Order of two Bloch levels at M in a hexagonal lattice with space group P3̄1c

A particle in the infinite continuum has H = −∇² + V, with

V = −0.2 C₁ − 0.05 C₂
C₁ = cos x + cos y + cos(x − y)
C₂ = cos(3x − 2y − z) − cos(3x − y − z) − cos(2x − 3y + z) + cos(2x + y + z) + cos(x − 3y + z) − cos(x + 2y + z)

The coordinates are the phases bᵢ·r of the cell's reciprocal basis, so ∇² = ∂x² + ∂x∂y + ∂y² + 1.5∂z², with energies in units of ħ²b₁²/2m. Reciprocal vectors G = (h, j, l) have integer entries, and |G|² = h² + hj + j² + 1.5l².

At Bloch vector k = (1/2, 0, 0), sector A is odd under (x, y, z) → (−x, −x + y, z + π) and (−x, −y, −z). Sector B is even under (−x, −x + y, z + π) and (−x, −y, −z). Bound their lowest levels, E_A and E_B, and Δ = E_B − E_A.

Bounds are rounded outwards (lower ones down, upper ones up), and each term in a sum's upper bound is rounded up. Percentages, and bounds on Δ for this V, come from the printed numbers.

Term by term V ≥ −(0.2×3 + 0.05×6) = −0.9, and subdividing the cell proves V ≥ v = −0.601.

Sector A has symmetrized waves of kinetic energy 0.25, 1.75, 1.75, …, of which nine are needed.

function | kinetic energy t | mean square
f₁ = sin(x/2) | 0.25 | 1/2
f₂ = sin(3x/2 − y) + sin(x/2 + y) | 1.75 | 1
f₃ = sin(3x/2) | 2.25 | 1/2
f₄ = sin(5x/2 − y − z) − sin(3x/2 + y + z) | 6.25 | 1
f₅ = sin(5x/2 − 2y − z) − sin(x/2 + 2y + z) | 6.75 | 1
f₆ = sin(3x/2 − 3y + z) | 8.25 | 1/2
f₇ = sin(5x/2 − 3y + z) + sin(x/2 − 3y + z) | 9.25 | 1
f₈ = sin(7x/2 − 2y − z) − sin(3x/2 + 2y + z) | 10.75 | 1
f₉ = sin(7x/2 − y − z) − sin(5x/2 + y + z) | 11.25 | 1

C₁f₁ = −(1/2) f₁ + (1/2) f₂ + (1/2) f₃
C₂f₁ = (1/2) f₄ − (1/2) f₅ + f₆ − (1/2) f₇ + (1/2) f₈ − (1/2) f₉
Vf₁ = 0.1 f₁ − 0.1 f₂ − 0.1 f₃ − 0.025 f₄ + 0.025 f₅ − 0.05 f₆ + 0.025 f₇ − 0.025 f₈ + 0.025 f₉

So f₁ has energy θ = 0.25 + 0.1 = 0.35, and squared couplings (after normalization) w₂ = 0.1²×2 = 0.02, w₃ = 0.1² = 0.01, w₄ = 0.025²×2 = 0.00125, w₅ = 0.025²×2 = 0.00125, w₆ = 0.05² = 0.0025, w₇ = 0.025²×2 = 0.00125, w₈ = 0.025²×2 = 0.00125 and w₉ = 0.025²×2 = 0.00125. Orthogonal to f₁, H ≥ t + v ≥ 1.75 − 0.601 = 1.149. By the Schur complement, any E below 1.149 with Σ w/(t + v − E) ≤ θ − E is a lower bound. At E = 0.316 the sum is 0.02/0.833 + 0.01/1.333 + 0.00125/5.333 + 0.00125/5.833 + 0.0025/7.333 + 0.00125/8.333 + 0.00125/9.833 + 0.00125/10.333 ≤ 0.0241 + 0.0076 + 0.0003 + 0.0003 + 0.0004 + 0.0002 + 0.0002 + 0.0002 = 0.0333, and θ − E = 0.034, so E_A ≥ 0.316. Temple's inequality, with variance Σw = 0.03875 and the second level at least 1.149, gives 0.35 − 0.03875/0.799 ≥ 0.301. V averages 0 in f₂, so f₁ + u f₂ has energy (0.35 − 0.4 u + 3.5 u²)/(1 + 2 u²), and u = 0.071 gives E_A ≤ 0.336.

Sector B starts at t = 0.25, 0.75, 1.75, …, of which nine are needed.

function | t | mean square
g₁ = cos(x/2) | 0.25 | 1/2
g₂ = cos(x/2 − y) | 0.75 | 1/2
g₃ = cos(3x/2 − y) + cos(x/2 + y) | 1.75 | 1
g₄ = cos(3x/2) | 2.25 | 1/2
g₅ = cos(5x/2 − y − z) − cos(3x/2 + y + z) | 6.25 | 1
g₆ = cos(5x/2 − 2y − z) − cos(x/2 + 2y + z) | 6.75 | 1
g₇ = cos(5x/2 − 3y + z) − cos(x/2 − 3y + z) | 9.25 | 1
g₈ = cos(7x/2 − 2y − z) − cos(3x/2 + 2y + z) | 10.75 | 1
g₉ = cos(7x/2 − y − z) − cos(5x/2 + y + z) | 11.25 | 1

C₁g₁ = (1/2) g₁ + g₂ + (1/2) g₃ + (1/2) g₄
C₂g₁ = −(1/2) g₅ + (1/2) g₆ − (1/2) g₇ + (1/2) g₈ − (1/2) g₉
Vg₁ = −0.1 g₁ − 0.2 g₂ − 0.1 g₃ − 0.1 g₄ + 0.025 g₅ − 0.025 g₆ + 0.025 g₇ − 0.025 g₈ + 0.025 g₉

Here θ = 0.25 − 0.1 = 0.15, and w₂ = 0.2² = 0.04, w₃ = 0.1²×2 = 0.02, w₄ = 0.1² = 0.01, w₅ = 0.025²×2 = 0.00125, w₆ = 0.025²×2 = 0.00125, w₇ = 0.025²×2 = 0.00125, w₈ = 0.025²×2 = 0.00125 and w₉ = 0.025²×2 = 0.00125. E must stay below 0.75 − 0.601 = 0.149. At E = −0.07 the sum is 0.04/0.219 + 0.02/1.219 + 0.01/1.719 + 0.00125/5.719 + 0.00125/6.219 + 0.00125/8.719 + 0.00125/10.219 + 0.00125/10.719 ≤ 0.183 + 0.017 + 0.006 + 0.001 + 0.001 + 0.001 + 0.001 + 0.001 = 0.211, and θ − E = 0.22, so E_B ≥ −0.07. Temple fails, as 0.149 ≤ θ. V averages 0 in g₂, so g₁ + u g₂ has energy (0.15 − 0.4 u + 0.75 u²)/(1 + u²), and u = 0.3 gives E_B ≤ 0.09.

So far −0.406 ≤ Δ ≤ −0.226, which already puts B lower. Now let P project on a sector's n functions of least kinetic energy, listed above or not. Ritz's upper bound ignores the rest. Schur's lower bound keeps the couplings to them, but lowers V to −0.601 among them. Aronszajn's lowers W = V + 0.601 ≥ 0 to WP(PWP)⁻¹PW, and also bounds the second level, which Temple's inequality needs.

sector | n | Ritz (upper) | Schur | Aronszajn | Temple | (upper − best lower)/splitting | time
A | 1 | 0.350 | 0.317 | 0.318 | 0.301 | 12% | 5 ms
A | 3 | 0.336 | 0.324 | 0.325 | 0.316 | 4.2% | 6 ms
A | 9 | 0.3291 | 0.3278 | 0.3278 | 0.3220 | 0.49% | 7 ms
A | 20 | 0.32858 | 0.32787 | 0.32788 | 0.32383 | 0.26% | 8 ms
A | 47 | 0.3279367 | 0.3279338 | 0.3279338 | 0.3279030 | 0.0011% | 17 ms
B | 1 | 0.15 | −0.07 | −0.03 | −0.21 | 68% | 5 ms
B | 4 | 0.0708 | 0.0614 | 0.0621 | 0.0435 | 3.3% | 6 ms
B | 9 | 0.06434 | 0.06365 | 0.06366 | 0.05769 | 0.26% | 5 ms
B | 22 | 0.06399 | 0.06369 | 0.06369 | 0.06009 | 0.11% | 9 ms
B | 49 | 0.0637177 | 0.0637103 | 0.0637103 | 0.0635802 | 0.0028% | 16 ms
B | 109 | 0.06371065 | 0.06371064 | 0.06371064 | 0.06371039 | 3.8×10⁻⁶% | 48 ms

Hence −0.26422606 ≤ Δ ≤ −0.26422315, and B is lower. Among all the levels at this k (uncertified), E_A is band 2 and E_B is band 1.

First-order perturbation theory gives Δ = −0.2. Second order gives 0.35 − 0.02/1.5 − 0.01/2 − 0.00125/6 − 0.00125/6.5 − 0.0025/8 − 0.00125/9 − 0.00125/10.5 − 0.00125/11 ≈ 0.33058 for A, which is provably too high, by about 1.0% of |Δ|. For B it gives 0.15 − 0.04/0.5 − 0.02/1.5 − 0.01/2 − 0.00125/6 − 0.00125/6.5 − 0.00125/9 − 0.00125/10.5 − 0.00125/11 ≈ 0.05089, which is provably too low, by about 4.9% of |Δ|.

With λV in place of V, the two unrounded second-order sums predict Δ ≈ −0.2 λ − 0.07969 λ².

λ | predicted | certified Δ
−1 | 0.120 | [0.124, 0.125]
0.25 | −0.0550 | [−0.0549, −0.0548]
0.5 | −0.120 | [−0.119, −0.118]
1 | −0.280 | [−0.265, −0.264]
2 | −0.719 | [−0.587, −0.586]
4 | −2.08 | [−1.16, −1.15]